Heat-bath dynamics of sequences of 5 letters with forbidden neighbours

Each site of an infinite chain holds one of a, b, c, d, e. There may be no string ae, bd, cd, ce, db, dc, ea, ec or ee. All allowed configurations have equal weight. At rate 1 each site is redrawn given all the others. Bound the generator's gap Δ in equilibrium.

All bounds are rounded outwards (lower ones down, upper ones up). The percentage width comes from the printed bounds, as does the percentage after “at least”, which is rounded down.

Minus the generator is H = Σhᵢ, with projectors hᵢ = 1 − (conditional average over site i). In each context, with a dot for that site, the odds of a:b:c:d:e are
1:1:1:1:0 in a·a
1:1:1:0:0 in a·b a·c b·a b·c c·a c·b c·c
1:0:0:1:0 in a·d d·a
0:1:0:1:0 in a·e e·a e·e
1:1:1:0:1 in b·b
1:0:0:0:1 in b·d d·b
1:0:0:1:1 in d·d
Elsewhere its value is forced.
The moves connect all fillings of 3 or more sites, so only constants are invariant.

Path coupling gives Δ ≥ κ if a one-site difference between two copies always heals faster, by κ, than it spreads. The same update rule extends to forbidden configurations, so the copies may pass through those. The difference heals at rate 1, and spreads at the total variation by which it shifts a neighbour's law. When the site beyond is a, b, c, d, e, that is:
difference | either side | worst total
a/b | 1/4, 1/4, 0, 1/2, 1/2 | 1
a/c | 1/4, 0, 0, 1/2, 1/2 | 1
a/d | 1/2, 2/3, 2/3, 1/3, 1/2 | 4/3
a/e | 1/2, 2/3, 2/3, 1/2, 0 | 4/3
b/c | 0, 1/4, 0, 1/2, 0 | 1
b/d | 2/3, 1/2, 2/3, 1/3, 1 | 2
b/e | 2/3, 3/4, 2/3, 1, 1/2 | 2
c/d | 2/3, 2/3, 2/3, 2/3, 1 | 2
c/e | 2/3, 2/3, 2/3, 1, 1/2 | 2
d/e | 1/2, 1, 1, 2/3, 1/2 | 2
So κ = 1 − 2 = −1, which fails.

H² is H plus anticommutators, and only nearby ones can be negative. They obey {hᵢ,hⱼ} ≥ −c(hᵢ + hⱼ), with c the largest canonical correlation below 1 between the two sites, given the rest. The leading cases, one for each nonzero value:
context | joint weights | c²
a··a | [[1,1,1,1,0], [1,1,1,0,0], [1,1,1,0,0], [1,0,0,1,0], [0,0,0,0,0]] | 144x² − 49x + 1 = 0, x = (49 + 5√73)/288
a··c | [[1,1,1,0,0], [1,1,1,0,0], [1,1,1,0,0], [1,0,0,0,0], [0,0,0,0,0]] | 1/6
a··d | [[1,0,0,1,0], [1,0,0,0,1], [1,0,0,0,0], [1,0,0,1,1], [0,0,0,0,0]] | (6x − 1)(4x − 1) = 0, x = 1/4
a··e | [[0,1,0,1,0], [0,1,0,0,0], [0,1,0,0,0], [0,0,0,1,0], [0,0,0,0,0]] | 7/12
b··b | [[1,1,1,0,0], [1,1,1,0,1], [1,1,1,0,0], [0,0,0,0,0], [0,1,0,0,0]] | 144x² − 49x + 4 = 0, x = (49 + √97)/288
b··d | [[1,0,0,1,0], [1,0,0,0,1], [1,0,0,0,0], [0,0,0,0,0], [0,0,0,1,0]] | (4x − 1)(3x − 2) = 0, x = 2/3
c··d | [[1,0,0,1,0], [1,0,0,0,1], [1,0,0,0,0], [0,0,0,0,0], [0,0,0,0,0]] | (6x − 1)(2x − 1) = 0, x = 1/2
c··e | [[0,1,0,1,0], [0,1,0,0,0], [0,1,0,0,0], [0,0,0,0,0], [0,0,0,0,0]] | 1/3
So c ≤ 0.817: H² ≥ (1 − 2c)H has coefficient −0.634 and fails.

The transfer matrix on a, b, c, d, e is [[1,1,1,1,0], [1,1,1,0,1], [1,1,1,0,0], [1,0,0,1,1], [0,1,0,1,0]]. From x⁵ − 4x⁴ + 8x² − 3x − 1 = 0 its top eigenvalue is 3.388, with eigenvector (1, 0.9558, 0.8191, 0.6127, 0.4630). Unrounded, these give P(aa) = 0.0930, P(ab) = 0.0889, P(ac) = 0.0762, P(ad) = 0.0570, P(ba) = 0.0889, P(bb) = 0.0850, P(bc) = 0.0728, P(be) = 0.0412, P(ca) = 0.0762, P(cb) = 0.0728, P(cc) = 0.0624, P(da) = 0.0570, P(dd) = 0.0349, P(de) = 0.0264, P(eb) = 0.0412, P(ed) = 0.0264, which add up to 1 before rounding.

Upper bounds. A test function Σₓe^(ikx)uₓ gives Δ ≤ f/S, its Dirichlet form over its variance, per site. Below, [w] is 1 where the string w occurs and 0 elsewhere. For u = [d] at k = 0, f sums probability × rate × |change|² over one direction of each move that contributes: a(d→a)a 0.0274 × 1/4 × 1; a(d→a)d 0.0168 × 1/2 × 1; a(d→b)a 0.0274 × 1/4 × 1; a(d→b)e 0.0127 × 1/2 × 1; a(d→c)a 0.0274 × 1/4 × 1; d(d→a)a 0.0168 × 1/2 × 1; d(d→a)d 0.0103 × 1/3 × 1; d(e→d)d 0.0103 × 1/3 × 1; e(d→b)a 0.0127 × 1/2 × 1; e(d→b)e 0.00588 × 1/2 × 1. S is the Fourier sum of the covariances at all distances, and both come from unrounded values. The best few distinct bounds from each length of string, with k the best multiple of π/2 or π/3 for each u:
u | mean | covariance at distance 0, 1, … | k | S | f | Δ ≤
[d] | 0.118 | 0.104, 0.0209, 0.0169 | 0 | 0.198 | 0.0599 | 0.303
[b] − [d] | 0.170 | 0.377, 0.0911, 0.0382 | 0 | 0.686 | 0.266 | 0.388
[c] − [d] | 0.0931 | 0.321, 0.0886, 0.0500 | 0 | 0.665 | 0.219 | 0.330
[d] − [e] | 0.0507 | 0.183, −0.0204, 0.0245 | π | 0.2913 | 0.1086 | 0.373
[be] | 0.0412 | 0.0395, −0.00169, 0.00189 | π | 0.04862 | 0.03614 | 0.744
[dd] | 0.0349 | 0.0337, 0.00909, 0.00182 | 0 | 0.0601 | 0.0443 | 0.738
Optimizing u on 2, 3, 4 sites (11, 38, 128 parameters, 0.07 s) gives Δ ≤ 0.227, 0.205, 0.202 at k = 0.

Lower bounds. Let εₘ be the least nonzero level of m consecutive terms with the worst fixed boundary. Terms more than 1 apart commute, so their products are ≥ 0, and ‖h‖ ≤ 1. Squaring the block and adding its translates, as Knabe did, then gives Δ ≥ (mεₘ − 1)/(m − 1), which no length below makes positive. A semidefinite program also finds a γ for which H² − γH splits into positive m-term pieces and positive distant products, so Δ ≥ γ.
m | largest matrix | εₘ ≥ | that boundary | unknowns in the program | γ | seconds
2 | 12 | 0.1835 | b…d | 43 | fails (≈ −0.30) | 0.06
3 | 42 | 0.1348 | d…e | 672 | 0.132 | 0.4
4 | 140 | 0.1127 | e…e | 8382 | 0.186 | 105

So 0.186 ≤ Δ ≤ 0.202, a width of 7.9% of the upper bound. The level ε₄ ≤ 0.1128, with 12, 38, 38, 12% of its energy on successive terms, lies at least 39% below Δ: the ends put it inside the bulk gap.